Bounds on the lowest ²Σ⁺ and ⁴Σ⁺ levels of BH₂⁴⁺ (line, R = 2 bohr)

Three electrons move in the continuum around fixed nuclei: B, H(1) and H(2) lie on a line in that order, with spacing R, where R = 2. In atomic units Ĥ = h₁ + h₂ + h₃ + 1/r₁₂ + 1/r₁₃ + 1/r₂₃, with h = −∇²/2 − 5/r_B − 1/r_H(1) − 1/r_H(2). Energies omit the nuclear repulsion, 1/2 + 5/2 + 5/4 = 4.25. The point group is C∞v, of whose rotations about the z axis only multiples of 45° are used to sort the states. In each of the sectors ²Σ⁺ (totally symmetric) and ⁴Σ⁺, the levels are E₀ ≤ E₁ ≤ …, with each multiplet counted once. Enclose E₀.

Bounds are rounded outwards (lower ones and ρ down, upper ones up). Percentage gaps come from the printed numbers.

The simplest bound unites the centres. With the hydrogen-like g_A = −∇²/2 − 7/r_A, h = (5/7)g_B + (1/7)g_H(1) + (1/7)g_H(2), so dropping the repulsion and filling each g's shells gives at least −55.125 for doublets (1s² 2s) and −36.75 for quartets (1s 2s 2p). The states of h below −1.48 are counted by the eigenvalues above 1 of its Birman–Schwinger kernel. Expanding that in 1518 Sturmians, with a bound on the rest, shows that eigenvalue number 19 is at most 0.966, so there are only 18: 8×σ + 4×π + δ. Gaussian orbitals |i⟩ approximate those, and 6×σ + 3×π + δ more allow for correlation. Bounds on their residuals prove h ≥ Σ eᵢ|i⟩⟨i| − 1.48(1 − P), where P projects on all 32. These are the main ones used below, with their radius about the centre of charge, their mean inverse distance from each kind of centre (which shows where they sit) and their e:

orbital | √⟨r²⟩ | ⟨1/r_B⟩ | ⟨1/r_H(1)⟩ | ⟨1/r_H(2)⟩ | e
1σ | 0.922 | 5.00 | 0.50 | 0.25 | −13.253
2σ | 1.02 | 1.15 | 0.82 | 0.32 | −4.157
1π | 1.34 | 1.26 | 0.48 | 0.25 | −3.851
3σ | 1.76 | 1.27 | 0.38 | 0.22 | −3.723
4σ | 1.7 | 0.65 | 1.22 | 0.53 | −2.875
5σ | 2.7 | 0.44 | 0.60 | 0.71 | −2.131
1δ | 2.2 | 0.59 | 0.41 | 0.25 | −2.021

Without repulsion a configuration has its bare energy, the sum of its e. Bazley's projection restores part of the repulsion: by Cauchy–Schwarz, 1/r₁₂ is at least the operator that is (Q r₁₂ Q)⁻¹ on a set Q of orbital pairs and 0 elsewhere. One use of it is to split Ĥ into pairs, as half the sum of hᵢ + hⱼ + 2/rᵢⱼ. Each term is then above −15.795 (³Σ⁺) as a triplet and −21.150 (¹Σ⁺) as a singlet. That gives (3/4)(−15.795 − 21.150) ≥ −27.709 for doublets, which have on average 3/2 pairs of each kind, and (3/2)(−15.795) ≥ −23.693 for quartets, whose three pairs are all triplets. With the three projected repulsions kept together, a state with an electron outside P is only known to lie above the other two electrons' bound plus that electron's −1.48. That is a ceiling on the bounds, at −23.727 − 1.48 = −25.207 for doublets and −16.523 − 1.48 = −18.003 for quartets. With all pairs in Q, the sectors with the lowest bounds are:

sector | lowest configuration | bare | configurations | E₀ ≥
²Σ⁺ | (1σ)² 2σ | −13.253 − 13.253 − 4.157 = −30.663 | 1750 | −26.249
²Π | (1σ)² 1π | −13.253 − 13.253 − 3.851 = −30.357 | 2163 | −25.620
²Δ | (1σ)² 1δ | −13.253 − 13.253 − 2.021 = −28.527 | 1284 | ceiling
⁴Σ⁺ | 1σ 2σ 3σ | −13.253 − 4.157 − 3.723 = −21.133 | 714 | −18.781
⁴Π | 1σ 2σ 1π | −13.253 − 4.157 − 3.851 = −21.261 | 1008 | −18.758
⁴Σ⁻ | 1σ (1π)² | −13.253 − 3.851 − 3.851 = −20.955 | 476 | −18.203
⁴Δ | 1σ 2σ 1δ | −13.253 − 4.157 − 2.021 = −19.431 | 576 | ceiling
⁴Φ | 1σ 1π 1δ | −13.253 − 3.851 − 2.021 = −19.125 | 245 | ceiling

The next bare energies in ²Σ⁺ are (1σ)² 3σ at −30.229, (1σ)² 4σ at −29.381 and (1σ)² 5σ at −28.637. The next bare energies in ⁴Σ⁺ are 1σ 2σ 4σ at −20.285, 1σ 3σ 4σ at −19.851 and 1σ 2σ 5σ at −19.541. With Q limited to pairs of the lowest orbitals (23 s in all), the ceiling and the first two levels' bounds are:

orbitals | ²Σ⁺ ceiling | E₀ ≥ | E₁ ≥ | ⁴Σ⁺ ceiling | E₀ ≥ | E₁ ≥
2 | −25.676 | −27.920 | −27.072 | −18.585 | −20.329 | −19.853
4 | −25.671 | −27.915 | −27.067 | −18.457 | −20.329 | −19.853
5 | −25.634 | −27.030 | −26.693 | −18.085 | −19.481 | −18.978
8 | −25.626 | −26.720 | −26.278 | −18.063 | −18.918 | −18.715
12 | −25.617 | −26.701 | −26.126 | −18.049 | −18.905 | −18.453
18 | −25.606 | −26.689 | −26.104 | −18.048 | −18.882 | −18.447
25 | −25.527 | −26.593 | −25.992 | −18.024 | −18.830 | −18.402
32 | −25.207 | −26.249 | −25.633 | −18.003 | −18.781 | −18.363

For a normalized ψ of K symmetrized correlated Gaussians, λ = ⟨Ĥ⟩ is an upper bound and r = (Ĥ − λ)ψ is the residual. If λ < ρ ≤ E₁, then (Ĥ − E₀)(Ĥ − ρ) ≥ 0, which gives Temple's E₀ ≥ λ − ‖r‖²/(ρ − λ). Even with half its kinetic energy, h is certified to stay above −29. So with T the electrons' kinetic energy and any s > 0, Ĥ + c ≥ (T + s)/2 for c = 87 + s/2. Dividing the product by Ĥ + c discounts the residual's short wavelengths, and gives the weighted bound E₀ ≥ λ − μ(ρ + c)/(ρ − λ) for a certified μ ≥ 2⟨r|(T + s)⁻¹|r⟩. Both norms are rounded up far enough to cover the rounding of λ.

²Σ⁺ has ρ = −25.633, s = 20 and c = 97:

K | λ | ‖r‖² | μ | Temple's bound | weighted bound | seconds
4 | −25.831 | 189 | 0.285 | −980.4 | −128.557 | 0.2
8 | −25.951 | 107 | 0.0958 | −362.5 | −47.451 | 0.4
16 | −26.008 | 96.7 | 0.0515 | −283.9 | −35.810 | 1.1
32 | −26.033 | 51.2 | 0.0177 | −154.1 | −29.191 | 2.9
64 | −26.041 | 24.8 | 0.00449 | −86.9 | −26.827 | 9.4
128 | −26.043 | 14.8 | 0.000878 | −62.2 | −26.196 | 34
256 | −26.0437 | 8.45 | 0.000157 | −46.7 | −26.0710 | 130

In the last row ρ − λ = 0.4107, so the weighted bound subtracts 0.000157·71.367/0.4107 ≤ 0.0273.

⁴Σ⁺ has ρ = −18.363, s = 20 and c = 97:

K | λ | ‖r‖² | μ | Temple's bound | weighted bound | seconds
4 | −18.495 | 134 | 0.244 | −1033.7 | −163.855 | 0.2
8 | −18.634 | 92.8 | 0.132 | −361.1 | −56.937 | 0.5
16 | −18.721 | 58.2 | 0.0515 | −181.3 | −30.034 | 1.2
32 | −18.750 | 42.0 | 0.0176 | −127.3 | −22.327 | 3.4
64 | −18.760 | 18.3 | 0.00526 | −64.9 | −19.802 | 10
128 | −18.762 | 13.1 | 0.00133 | −51.6 | −19.025 | 36
256 | −18.7634 | 7.43 | 0.000309 | −37.4 | −18.8241 | 130

In the last row ρ − λ = 0.4004, so the weighted bound subtracts 0.000309·78.637/0.4004 ≤ 0.0607.

Here are the lower bounds together. In brackets is each one's gap to the best upper bound, relative to the ionization energy (the ion's ground energy, from a separate trial function, less this level's upper bound: −23.532 + 26.043 = 2.511 for ²Σ⁺) and the mean electron repulsion (2.078 for ⁴Σ⁺).

method | ²Σ⁺ | ⁴Σ⁺
united centres | −55.125 (1158%) | −36.75 (866%)
bare | −30.663 (184%) | −21.133 (114%)
pairs | −27.709 (66%) | −23.693 (237%)
Bazley, 32 orbitals | −26.249 (8.2%) | −18.781 (0.85%)
Temple | −46.7 (823%) | −37.4 (897%)
weighted | −26.0710 (1.1%) | −18.8241 (2.9%)
E₀ ∈ | [−26.0710, −26.0437] | [−18.781, −18.7634]

⁴Σ⁺ − ²Σ⁺ is in [7.2627, 7.3076], and the first row whose bound on ⁴Σ⁺ proves that order is "bare". Adding 4.25 for the centres puts ²Σ⁺ above −21.821, at least 0.651 above separated ground-state B³⁺ + H + H⁺ (at most −(5 − 5/16)² − 1/2 ≤ −22.472, by a screened 1s² trial function). The lowest doublet is ²Σ⁺, as the same methods give ²Π ≥ −25.620 and at least −25.207 in every other sector. The lowest quartet is ⁴Σ⁺, as the same methods give ⁴Π ≥ −18.758, ⁴Σ⁻ ≥ −18.203 and at least −18.003 in every other sector. The last trial functions have these means, which are not bounds (Σ runs over the electrons or their pairs, and equivalent centres are averaged):

state | kinetic energy | r₁₂ | Σ1/rᵢⱼ | Σ1/r_B | Σ1/r_H(1) | Σ1/r_H(2)
²Σ⁺ | 23.191 | 1.41 | 4.105 | 10.062 | 2.114 | 0.916
⁴Σ⁺ | 16.104 | 1.83 | 2.078 | 6.836 | 1.921 | 0.844